Spin conditions in density-matrix bounds: ethylenedione (OCCO) with C1–O1 at 2 Å, (4e, 4o)

The model geometry, chosen for the triplet, is linear, with these bond lengths in Å: C1–O1, C2–O2 1.19; C1–C2 1.29. From there C1–O1 is set to 2 Å, the pieces moving rigidly. H is the Coulomb Hamiltonian of 4 electrons in the 4 natural orbitals of a CASSCF/cc-pVDZ solution, averaged equally over ³A₂ and ¹A₂, with 12 inner orbitals (8 a₁, 2 b₁, 2 b₂) kept full. This finite model is defined by its integrals in double precision, and its lower bounds say nothing about the continuum.

Orbitals (C2v labels; main atomic weights):
1 (a₁): mixed σ; C1 2s 35%, C1 2p 28%, O1 2s 19%
2 (b₁), 3 (b₂): mixed π; C1 2p 61%, C2 2p 20%
4 (a₁): σ*(C1–O1); O1 2p 73%, C1 2s 10%, non-valence 10%

The determinant Φ with occupations |2110⟩ and unpaired spins up lies at −225.1514 hartree. E is H's lowest triplet eigenvalue, in millihartree (mEh) from there, and −E will be called the correlation energy. How much does each way of imposing the spin tighten the lower bound, and can the bounds order the triplet and the singlet of this H?

Energy bounds are rounded outwards (lower ones down, upper ones up). The gaps and percentages that follow come from the printed numbers, and are rounded up where marked ≤.

⟨H⟩ is linear in the one- and two-electron density matrices (the moments), so its minimum under conditions that every state obeys is a lower bound, here certified in interval arithmetic. The minimizing moments are called the optimum. With annihilators a, occupations n = a†a and their total N, ⟨B†B⟩ ≥ 0 for any linear combination B of monomials aa (D), a†a† (Q) or a†a (G). For aaa (T1) or a†aa (T2), the three-electron terms cancel in ⟨B†B + BB†⟩ ≥ 0. T2′ is ⟨B†B + CC†⟩ ≥ 0, where C is of type a†aa and B adds single annihilators to it.

Full CI (5 ³A₂ functions) gives a state Ψ with the leading weights |2110⟩ 0.971, |0112⟩ 0.020, |1111⟩ 0.0088 and occupations 1.952, 1.000, 1.000, 0.048. Ψ proves E ≤ −23.858 and is numerically exact, so a lower bound's gap to that is its own slack. The lowest singlet (¹A₁, led by |2200⟩ 0.490, |2020⟩ 0.490) is at most 14.898 and the lowest quintet (⁵A₂, led by |1111⟩ 1.00) is at most 268.7.

With only ⟨X(N − 4)⟩ = 0, for X = 1 or a†a, every spin is admitted. ⟨X(S_z − 1)⟩ = 0 admits every S ≥ 1. ⟨S²⟩ = 2 on spin-averaged moments admits mixtures, such as 2/3 singlet and 1/3 quintet (2/3×0 + 1/3×6 = 2). Those trial states give 2/3×14.898 + 1/3×268.7 ≈ 99.5, which is above E, so this mixture does no harm. One can also fix ⟨S²⟩ together with any S_z of the triplet. In the top component, S_z = 1, which is Ψ's and has 3 ↑ and 1 ↓ electrons, ⟨S₋S₊⟩ = 2 − 1×2 = 0, so ⟨XS₊⟩ = 0 as well.

Lower bounds on E, with gaps over the correlation energy:
imposed | moments | DQG | DQG+T1 | DQG+T1+T2′ | seconds | ⟨S²⟩ at DQG
no spin | 35 | −25.497 (6.9%) | −24.078 (0.92%) | −23.859 (≤ 0.0042%) | 0.06/0.08/0.1 | 2.06
S², averaged | 35 | −24.988 (4.7%) | −23.859 (≤ 0.0042%) | −23.859 (≤ 0.0042%) | 0.07/0.07/0.1 | 2.00
S_z = 1 alone | 70 | −23.859 (≤ 0.0042%) | −23.859 (≤ 0.0042%) | −23.859 (≤ 0.0042%) | 0.09/0.1/0.3 | 2.00
S², S_z = 0 | 70 | −24.470 (2.6%) | −23.859 (≤ 0.0042%) | −23.859 (≤ 0.0042%) | 0.1/0.1/0.3 | 2.00
S², S_z = 1, S₊ | 70 | −23.859 (≤ 0.0042%) | −23.859 (≤ 0.0042%) | −23.859 (≤ 0.0042%) | 0.08/0.1/0.2 | 2.00

The top component closes 99.9% of the averaged DQG gap.

With averaged moments, the DQG optimum violates T1, for example on orbitals 1 [mixed σ], 2 [mixed π] and 4 [σ*(C1–O1)]. For B = a₄↑a₂↑a₁↓ (braces are anticommutators), {B†, B} = n₁↓n₂↑n₄↑ + (1−n₁↓)(1−n₂↑)(1−n₄↑) = 1 − n₁↓ − n₂↑ − n₄↑ + n₁↓n₂↑ + n₁↓n₄↑ + n₂↑n₄↑ has the mean 0.001 in the averaged Ψ, but −0.003 in that optimum.

With averaged moments, the DQG optimum violates T2, for example on orbitals 1 [mixed σ] and 2 [mixed π]. For B = a†₁↓a₂↓a₁↑, {B†, B} = n₁↑(1−n₁↓)n₂↓ + (1−n₁↑)n₁↓(1−n₂↓) = n₁↓ − n₁↑n₁↓ + n₁↑n₂↓ − n₁↓n₂↓ has the mean 0.006 in the averaged Ψ, but −0.003 in that optimum.

The singlet is bounded with averaged moments and ⟨S²⟩ = 0. With the top component's bounds and the two trial energies, that encloses its height above the triplet.
conditions | singlet ≥ | at least | at most
DQG | 14.897 | 14.897 − (−23.858) = 38.755 | 14.898 − (−23.859) = 38.757
DQG+T1 | 14.897 | 14.897 − (−23.858) = 38.755 | 14.898 − (−23.859) = 38.757
DQG+T1+T2′ | 14.897 | 14.897 − (−23.858) = 38.755 | 14.898 − (−23.859) = 38.757
DQG proves that the triplet is the lower of the two in these orbitals, and the last rung pins the splitting to a width of 0.002, or 0.0052% of the trial energies' difference.